An electron in an island with two mirror planes and 9 facets

In nm, the crystal is cut out by z ≥ 0, y + z ≤ 2, x + y + z ≤ 3 and y + 2z ≤ 3, with their images under sign changes of x and y. Bound the lowest eigenvalue λ of the continuum −∇² with hard walls, and the confinement energy 38.1λ/m meV for an effective mass of m = 0.1 electron masses.

Bounds are rounded outwards (lower ones down, upper ones up). Gaps, percentages and energies in meV come from the printed bounds.

facet | copies | corners | area | distance from (0, 0, 1) | copies×area/distance
z = 0 | 1 | (−1, −2, 0), (1, −2, 0), (3, 0, 0), (1, 2, 0), (−1, 2, 0), (−3, 0, 0) | 16 | 1 | 16
y + z = 2 | 2 | (−1, 2, 0), (−1, 1, 1), (1, 1, 1), (1, 2, 0) | 2√2 | √2/2 | 8
x + y + z = 3 | 4 | (3, 0, 0), (1, 2, 0), (1, 1, 1), (3/2, 0, 3/2) | 7√3/4 | 2√3/3 | 21/2
y + 2z = 3 | 2 | (−3/2, 0, 3/2), (3/2, 0, 3/2), (1, 1, 1), (−1, 1, 1) | 5√5/4 | √5/5 | 25/2

The volume is 16/3 + 4/3 + 14/3 + 5/6 = 73/6, and a ball of that volume has a lower level (Faber–Krahn), so λ ≥ 4.848. A trial state that is constant on scaled copies of the surface gives λ ≤ π²Σ(area/distance)/(3×volume) ≈ π²×47.000/(3×12.167), at most 12.71.

The section at height z has the area S = 16 − 12z + 2z² for 0 ≤ z ≤ 1 and 18 − 12z for 1 ≤ z ≤ 3/2. By Faber–Krahn in the plane it costs at least V = (2.4048255…)²π/S, so the lowest level of −f″ + Vf is a lower bound. With each slab's least V, integrate −f″ + Vf = 6.69f downwards from f(3/2) = 0:

down to z | largest S | V ≥ | −f′/f
1.4 | 1.200 | 15.1 | 10.3
1.3 | 2.400 | 7.57 | 5.12
1.2 | 3.600 | 5.04 | 3.27
1.1 | 4.800 | 3.78 | 2.24
1 | 6.000 | 3.02 | 1.52
0.9 | 6.820 | 2.66 | 0.964
0.8 | 7.680 | 2.36 | 0.478
0.7 | 8.580 | 2.11 | 0.012
0.6 | 9.520 | 1.90 | −0.474
0.5 | 10.50 | 1.73 | −1.03
0.4 | 11.52 | 1.57 | −1.73
0.3 | 12.58 | 1.44 | −2.75
0.2 | 13.68 | 1.32 | −4.57
0.1 | 14.82 | 1.22 | −9.61
0 | 16.00 | 1.13 | −489

With no node, λ ≥ 6.69. Among states even under x → −x and y → −y, Liu's Crouzeix–Raviart bound (10312 faces) puts the first two levels above 7.50 and 12. Given the second, Lehmann–Goerisch turns each Ritz upper bound into a lower one, here with polynomials on 73 tetrahedra:

degree | functions | lower | upper | gap/upper | time
2 | 94 | 7.96 | 8.70 | 8.5% | 20 ms
3 | 319 | 8.454 | 8.478 | 0.28% | 40 ms
4 | 760 | 8.4688 | 8.4721 | 0.039% | 80 ms
6 | 2582 | 8.47090 | 8.47136 | 0.0054% | 0.5 s

With 8.47090 ≤ λ ≤ 8.47136, the energy is 3227.41 to 3227.59 meV, of which Faber–Krahn proves 57% and the slices 79%. The lowest level that is odd under x → −x lies in [10.9493, 10.9569], by the same method, so it is 944.0 to 947.2 meV higher. The lowest level that is odd under y → −y lies in [14.282, 14.304], by the same method, so it is 2213.8 to 2222.5 meV higher.